The best order of 4 unequal ions in a linear harmonic trap

4 classical particles move on the x axis: 2 of kind A (charge q = 1, trap energy 0.5x²) and 2 of kind B (charge q = 4, trap energy 0.5x²). A pair at distance r adds qq′/r. Find the order in the ground state, and enclose its energy E₀.

Bounds, including the cost of other orders, are rounded outwards (lower ones down, upper ones up), and the closest rival's energy down and its slack up. Percentages come from the printed bounds.

Clusters first. Write each trap energy as kx²/2. The k total 4, so Lagrange's identity bounds the trap energy below by Σ_pairs kk′r²/8, and each pair can be minimized alone.
pair | number | energy | best r | minimum
AA | 1 | (1/8)r² + 1/r | 1.587 | 0.9449
AB | 4 | (1/8)r² + 4/r | 2.52 | 2.3811
BB | 1 | (1/8)r² + 16/r | 4 | 6.0000
So E₀ ≥ 16.46. The sum of a triple's three such pair energies has the minimum (certified as below) AAB 6.040 (×2), BAB 10.903 (×2). Each pair lies in 2 triples, and dividing the total by 2 gives E₀ ≥ 16.94.

In a fixed order each pair energy is convex in x′ − x, so it lies above its tangent at trial positions, a constant force qq′/r². The particles then decouple. With G the net force on one from the others, minimizing kx²/2 − Gx gives E ≥ E_trial − Σ (kx − G)²/(2k) for that whole order. Take BAAB at −2.4, −0.5, 0.5, 2.4. For each later particle, a row gives the distance, the pair energy and the force on that particle.
B₁ | 1.9, 2.1053, 1.108 | 2.9, 1.3793, 0.476 | 4.8, 3.3333, 0.694
A₂ | 1, 1, 1 | 2.9, 1.3793, 0.476
A₃ | 1.9, 2.1053, 1.108
particle | G | kx | slack
B₁ | −2.278 | −2.4 | 0.0074
A₂ | −0.368 | −0.5 | 0.0087
A₃ | 0.368 | 0.5 | 0.0087
B₄ | 2.278 | 2.4 | 0.0074
The rows' pair energies sum to 6.8179 + 2.3793 + 2.1053, and the trap adds 6.0100. The minimum for BAAB is therefore in [17.280, 17.313].

trial for BAAB | lower | upper | gap/E₀
equal spacing 1.6 from −2.4, matched to the equilibrium | 15.2 | 17.9 | 16%
equilibrium rounded to 0.1 | 17.280 | 17.313 | 0.19%
equilibrium rounded to 0.01 | 17.3018 | 17.3038 | 0.012%
equilibrium rounded to 0.001 | 17.30348109 | 17.30348146 | 2.1×10⁻⁶%
Measured from the final upper bound, the cluster bounds leave 4.9% and 2.1%.

The closest rival, ABAB, taken at −2.3, −0.9, 0.7, 2.6, has the unbalanced forces −0.019, 0.072, −0.134, −0.019, so it can't go below its energy less its slack, 19.858 − 0.012 = 19.846. Certifying all 4 orders (up to reflection) at their equilibria, in interval arithmetic, took under 0.01 s.
rank | order | spacings | E, at least
1 | BAAB | 1.88, 0.95, 1.88 | 17.30348134
2 | ABAB | 1.40, 1.57, 1.92 | 19.85
3 | AABB | 0.93, 1.41, 2.56 | 20.52
4 | ABBA | 1.36, 2.30, 1.36 | 22.84
The first equilibrium's energy is at most 17.30348135. So 17.30348134 ≤ E₀ ≤ 17.30348135, and the ground state is BAAB. Any inequivalent order costs at least 2.5 more, about 14% of E₀.